Which solvable potential comes closest to a power-law potential in five dimensions?

In the continuum in five dimensions, H = −∇² + V(r) (ħ = 1, mass ½), with V(r) = r³. With n radial nodes, bound the levels (n = 1, ℓ = 0), (n = 0, ℓ = 2), (n = 1, ℓ = 1) and (n = 2, ℓ = 0) by pointwise comparison with solvable potentials. Errors, in brackets, are relative to the kinetic energy.

Bounds are rounded outwards (lower ones down, upper ones up). Errors and the gap come from the printed numbers.

Let U be V plus the centrifugal term. If U − W ≥ c everywhere, min–max puts each level above c plus W's level, and U − W ≤ c puts it below. Each c is proved in interval arithmetic, for rounded parameters. Only some of the forms tried are listed. On each side the last is the best, leaving aside any that barely improves on a simpler one. Errors are measured from the middle of the node count's interval.

For n = 1, ℓ = 0, U = r³ + 2/r², and a validated node count gives 12.758 < E < 12.759, with a kinetic energy near 7.66.
- The oscillator form, W = s(s − 1)/r² + b²r², has the level b(4n + 2s + 1). With s = 2 and b = 1.59: W = 2/r² + 2.5281r² and U − W ≥ −2.394, tightest at r ≈ 1.7. Adding 1.59·9 ≈ 14.310 gives E ≥ 11.91 (11%).
- From below, the search found no gain from moving s away from 2 in the oscillator form.
- The trigonometric Rosen–Morse form, W = s(s − 1)α²/sin²(αr) − bα cot(αr), has the level −b²/(2n + 2s)² + α²(n + s)² inside a wall at π/α. With α = 0.98, s = 2.63 and b = 5.98: W = 4.11713876/sin²(0.98r) − 5.8604 cot(0.98r) and U − W ≤ 1.337, tightest at r ≈ 0.70 and 2.1. Adding 3.5574² − (5.98/7.26)² ≈ 11.977 gives E ≤ 13.32 (7.3%).
The gap is 18%. This is how far the two best curves lie from U:
r | 0.42 | 0.7 | 1.7 | 2.1 | 2.5
probability inside r | 2% | 15% | 50% | 82% | 98%
oscillator, below | 2.02 | 1.50 | 0.0008 | 0.51 | 2.22
trigonometric Rosen–Morse, above | 2.22 | 0.01 | 0.45 | 0.0001 | 2.59

For n = 0, ℓ = 2, U = r³ + 12/r², and a validated node count gives 12.273 < E < 12.274, with a kinetic energy near 7.36.
- Oscillator, with s = 4 and b = 1.58: W = 12/r² + 2.4964r² and U − W ≥ −2.305, tightest at r ≈ 1.7. Adding 1.58·9 ≈ 14.220 gives E ≥ 11.91 (4.9%).
- The Morse form, W = α²b²(e^(−2α(r − s)) − 2e^(−α(r − s))), has the level −α²(b − n − ½)² if b > n + ½, on the whole line, which only lowers it. With α = 0.41, s = 1.52 and b = 21.1: W = 74.839801[e^(−0.82(r − 1.52)) − 2e^(−0.41(r − 1.52))] and U − W ≥ 83.425, tightest at r ≈ 1.2. Adding −(0.41·20.6)² ≈ −71.335 gives E ≥ 12.09 (2.5%).
- Trigonometric Rosen–Morse, with α = 0.82, s = 4.93 and b = 11: W = 13.02768276/sin²(0.82r) − 9.02 cot(0.82r) and U − W ≤ −2.714, tightest at r ≈ 1.3 and 2.0. Adding 4.0426² − (11/9.86)² ≈ 15.098 gives E ≤ 12.39 (1.6%).

For n = 1, ℓ = 1, U = r³ + 6/r², and a validated node count gives 16.097 < E < 16.098, with a kinetic energy near 9.66.
- Oscillator, with s = 3 and b = 1.66: W = 6/r² + 2.7556r² and U − W ≥ −3.1, tightest at r ≈ 1.8. Adding 1.66·11 ≈ 18.260 gives E ≥ 15.16 (9.7%).
- Morse, with α = 0.44, s = 1.34 and b = 19.4: W = 72.863296[e^(−0.88(r − 1.34)) − 2e^(−0.44(r − 1.34))] and U − W ≥ 77.506, tightest at r ≈ 0.79 and 2.3. Adding −(0.44·17.9)² ≈ −62.031 gives E ≥ 15.47 (6.5%).
- Trigonometric Rosen–Morse, with α = 0.86, s = 3.82 and b = 9.62: W = 7.96726704/sin²(0.86r) − 8.2732 cot(0.86r) and U − W ≤ 0.297, tightest at r ≈ 0.91 and 2.3. Adding 4.1452² − (9.62/9.64)² ≈ 16.187 gives E ≤ 16.49 (4.1%).

For n = 2, ℓ = 0, U = r³ + 2/r², and a validated node count gives 19.91 < E < 19.92, with a kinetic energy near 12.0.
- Morse, with α = 0.47, s = 1.12 and b = 17.4: W = 66.879684[e^(−0.94(r − 1.12)) − 2e^(−0.47(r − 1.12))] and U − W ≥ 67.3, tightest at r ≈ 0.52 and 2.3. Adding −(0.47·14.9)² ≈ −49.04 gives E ≥ 18.2 (14%).
- Oscillator, with s = 2 and b = 1.71: W = 2/r² + 2.9241r² and U − W ≥ −3.71, tightest at r ≈ 1.9. Adding 1.71·13 ≈ 22.23 gives E ≥ 18.5 (12%).
- Trigonometric Rosen–Morse, with α = 0.9, s = 2.81 and b = 8.52: W = 4.119741/sin²(0.9r) − 7.668 cot(0.9r) and U − W ≤ 3.09, tightest at r ≈ 0.67 and 2.4. Adding 4.329² − (8.52/9.62)² ≈ 17.96 gives E ≤ 21.1 (9.9%).

By these comparisons, the step from (n = 0, ℓ = 2) up to (n = 1, ℓ = 0) is between −0.5 and 1.3, which leaves their order open.